Lower bounds from spin-reflection positivity for a 2×8 ladder in the attractive Hubbard model

The 16 sites have one orbital each, and the 22 bonds are 1–2–…–8, 9–10–…–16, 1–9, 2–10, 3–11, 4–12, 5–13, 6–14, 7–15 and 8–16. The Hamiltonian is H = −t Σ hᵢⱼ + U Σ nᵢ↑nᵢ↓, where hᵢⱼ = Σσ (c†ᵢσ cⱼσ + h.c.) hops along a bond. Here t = 1 and U = −8, so energies are in units of t.

E(N) is the lowest energy of this finite lattice model with N electrons. We certify E(4) and its even neighbours.

Bounds are rounded outwards (lower ones down, upper ones up), unless marked ≈. Differences and percentages come from the printed numbers.

Every multiplet of 4 electrons has a state with two of each spin. Its amplitudes form a 120×120 matrix W, indexed by the up and down occupations a and b. H acts as L(W) = TW + WT + D∘W, where T is the one-body operator for two spinless fermions, ∘ multiplies entries and D(a, b) = −8a·b. So D is minus a Gram matrix.

Replacing a Hermitian W by |W| can't raise that term and changes no other, so some lowest state has W₀ ⪰ 0 (Lieb). If W ≻ 0 and L(W) ⪰ eW, then E(4) tr(W₀W) = tr(W₀L(W)) ≥ e tr(W₀W). This matrix form of Barta's bound needs only 120×120 factorizations for 14,400 amplitudes. The one-electron levels are ±2.879, ±2.532, ±2, ±1.347, ±0.879, ±0.653, ±0.532 and 0 (twice). W = 1 has L(W) = 2T − 16, so the lowest two give e ≈ 2×(−5.411) − 16 = −26.822. The best determinant found gives −17.55984 and a converged Lanczos vector −18.81183. Errors below are measured from the latter, as shares of the correlation energy between the two, 1.25199.

The matrix exp(−βT) is a number-projected BCS state, and multiplying its entries by exp(−gD), a Gutzwiller factor, keeps it positive. With tr W² = 1 and δ = 10⁻⁷ added to the diagonal, the largest e and the Rayleigh quotient bracket E(4) (a dash is below −100):

β | g = 0 | g = 0.05 | g = 0.1 | g = 0.2 | g = 0.3
0.1 | [−23.3, −17.6] | [−24.3, −17.1] | [−25.0, −16.8] | [−26.0, −16.3] | [−26.5, −16.1]
0.2 | [−20.7, −18.37] | [−22.2, −17.98] | [−23.4, −17.5] | [−25.1, −16.7] | [−26.0, −16.3]
0.3 | [−31, −18.45] | [−20.5, −18.42] | [−22.0, −17.99] | [−24.2, −17.0] | [−25.6, −16.5]
0.5 | [−77, −17.5] | [−24.5, −18.52] | [−19.81, −18.53] | [−22.7, −17.5] | [−24.7, −16.7]
1 | [–, −15.1] | [−37, −17.1] | [−23.2, −18.34] | [−20.7, −18.21] | [−23.0, −17.2]
2 | [–, −13.6] | [−46, −15.5] | [−30, −17.2] | [−23.1, −18.25] | [−23.3, −17.4]

The best lower bound here, at β = 0.5 and g = 0.1, errs by 80%, and the best upper bound, at the same point, by 23%. Lanczos vectors grown from W = 1 needn't be positive, so δ is tuned for their lower bounds.

steps | least eigenvalue of W | δ | E(4) ≥ | error | E(4) ≤ | error
4 | 0.01 | 0.03 | −19.89 | 86% | −18.570 | 19%
8 | −0.02 | 0.03 | −20.00 | 95% | −18.748 | 5.1%
12 | −0.007 | 0.03 | −21.38 | 205% | −18.797 | 1.2%
16 | 0.002 | 0.003 | −19.65 | 67% | −18.8085 | 0.27%
24 | 7×10⁻⁴ | 10⁻⁴ | −19.03 | 17% | −18.81173 | 0.0080%
32 | 3×10⁻⁴ | 3×10⁻⁴ | −18.99 | 14% | −18.81182 | 0.00080%

After 95 Lanczos steps, W's eigenvalues begin 0.473, 0.288, 0.252, 0.246 and 0.243. With δ = 10⁻⁹ it proves −18.81184 ≤ E(4) ≤ −18.81183, in 0.1 s. Other sectors go the same way.

N | size of W | free electrons | E(N) ≥ | E(N) ≤ | E(N) − E(N − 2)
2 | 16 | −5.758 | −9.4710 | −9.4709 | –
4 | 120 | −10.822 | −18.8119 | −18.8118 | [−9.3410, −9.3408]
6 | 560 | −14.822 | −27.9306 | −27.9305 | [−9.1188, −9.1186]

So at N = 4 the next pair costs 0.2220 to 0.2224 more than the last, against 1.064 for free electrons.